Effective mass along ∇x from the ground state's density, in a rectangular lattice with plane group p2mm

In the infinite continuum, H = −∇² + (∇²√ρ)/√ρ has ground state √ρ, where

ρ = 1 + 0.25 C₁ + 0.5 C₂ + 0.6 C₃
C₁ = cos y
C₂ = cos x
C₃ = cos x cos y

The coordinates are the phases of the reciprocal basis vectors, in which ∇² = ∂x² + 0.75∂y². For small k along ∇x the lowest band is φ|k|². Bound φ = m/m*, which is also a mean-field condensate's superfluid fraction at this density.

Bounds are rounded outwards (lower ones down, upper ones up). Percentages come from the printed numbers.

For periodic u, the state √ρ exp(iκ(x + u)) has energy κ²J, where J = ⟨ρ|∇(x + u)|²⟩ is a mean over the cell. The best u is exact to order κ², so φ = min J. Subdivision and a term-by-term estimate prove 0.14 ≤ ρ ≤ 2.35, so φ ≥ 0.14. By Cauchy–Schwarz, any conserved current also gives a lower bound. A uniform one gives φ ≥ 1/⟨1/ρ⟩ ≥ 0.76, and straight streamlines (Leggett) the mean of each line's harmonic mean, φ ≥ 0.77. At fixed x, ρ averages to 1 + 0.5 cos x, so the best u(x) gives the harmonic mean of that, φ ≤ 0.87.

Any u has a residual r = ∇·ρ∇(x + u), and correcting it would lower J by exactly ⟨r (−∇·ρ∇)⁻¹ r⟩. Replacing ρ there by its extremes puts the minimum between J − R/0.14 and J − R/2.35, where R = ⟨r (−∇²)⁻¹ r⟩. These six waves are needed, with −∇²f = tf:

wave | t | mean square
f₁ = sin x | 1 | 1/2
f₂ = sin x cos y | 1.75 | 1/4
f₃ = sin 2x | 4 | 1/2
f₄ = sin x cos 2y | 4 | 1/4
f₅ = sin 2x cos y | 4.75 | 1/4
f₆ = sin 2x cos 2y | 7 | 1/4

∇x·∇C₁ = 0, ∇x·∇C₂ = −f₁ and ∇x·∇C₃ = −f₂. So u = 0 has r = −0.5 f₁ − 0.6 f₂ and R = 0.5²×(1/2)/1 + 0.6²×(1/4)/1.75 ≈ 0.17643, giving −0.27 ≤ φ ≤ 0.93, which gains nothing from below. Next vary u in f₁ and f₂.

−∇·(C₁∇f₁) = f₂
−∇·(C₂∇f₁) = f₃
−∇·(C₃∇f₁) = f₅
−∇·(C₁∇f₂) = (1/2) f₁ + (5/4) f₄
−∇·(C₂∇f₂) = (11/8) f₅
−∇·(C₃∇f₂) = (1/2) f₃ + (7/8) f₆

With coefficients c₁ and c₂, J = 1 + 0.5 c₁ + 0.3 c₂ + 0.5 c₁² + 0.125 c₁c₂ + 0.4375 c₂². Near its minimum, u = −0.47 f₁ − 0.28 f₂ has J ≈ 0.842 and
r = 0.005 f₁ + 0.0075 f₂ + 0.319 f₃ + 0.0875 f₄ + 0.4745 f₅ + 0.147 f₆.
Then R ≈ 0.0258 (its largest parts being 49% from f₃, 46% from f₅ and 3.0% from f₆), so 0.65 ≤ φ ≤ 0.84. The best u has the symmetry of ∇x·∇ρ, and all such waves up to a cutoff give:

symmetrized waves in u | J ≤ | φ ≥ | φ ≤ | width/(1 − φ) | time
2 with t ≤ 1.75 | 0.85 | 0.66 | 0.84 | 95% | 1 ms
5 with t ≤ 4.75 | 0.819 | 0.780 | 0.816 | 19% | 1 ms
11 with t ≤ 12 | 0.8122 | 0.8019 | 0.8116 | 5.1% | 1 ms
27 with t ≤ 28 | 0.81024 | 0.80929 | 0.81018 | 0.47% | 1 ms
60 with t ≤ 64.75 | 0.810029 | 0.809982 | 0.810027 | 0.024% | 2 ms
132 with t ≤ 147 | 0.81001738 | 0.81001686 | 0.81001735 | 0.00026% | 3 ms

So 1.23454145 ≤ m*/m ≤ 1.23454221. Second order in ρ − 1 gives 1 − 0.17643, which is provably too high, by about 7.1% of 1 − φ. Along ∇y, φ lies in [0.938, 0.939], so that direction is lighter.

Changing the modulation gives:

ρ | second order | certified φ
1 + 0.125 C₁ + 0.25 C₂ + 0.3 C₃ | 0.956 | [0.956, 0.957]
1 − 0.125 C₁ − 0.25 C₂ − 0.3 C₃ | 0.956 | [0.949, 0.950]
1 + 0.25 C₁ + 0.6 C₃ | 0.949 | [0.942, 0.943]
1 + 0.25 C₁ + 0.5 C₂ | 0.875 | [0.862, 0.863]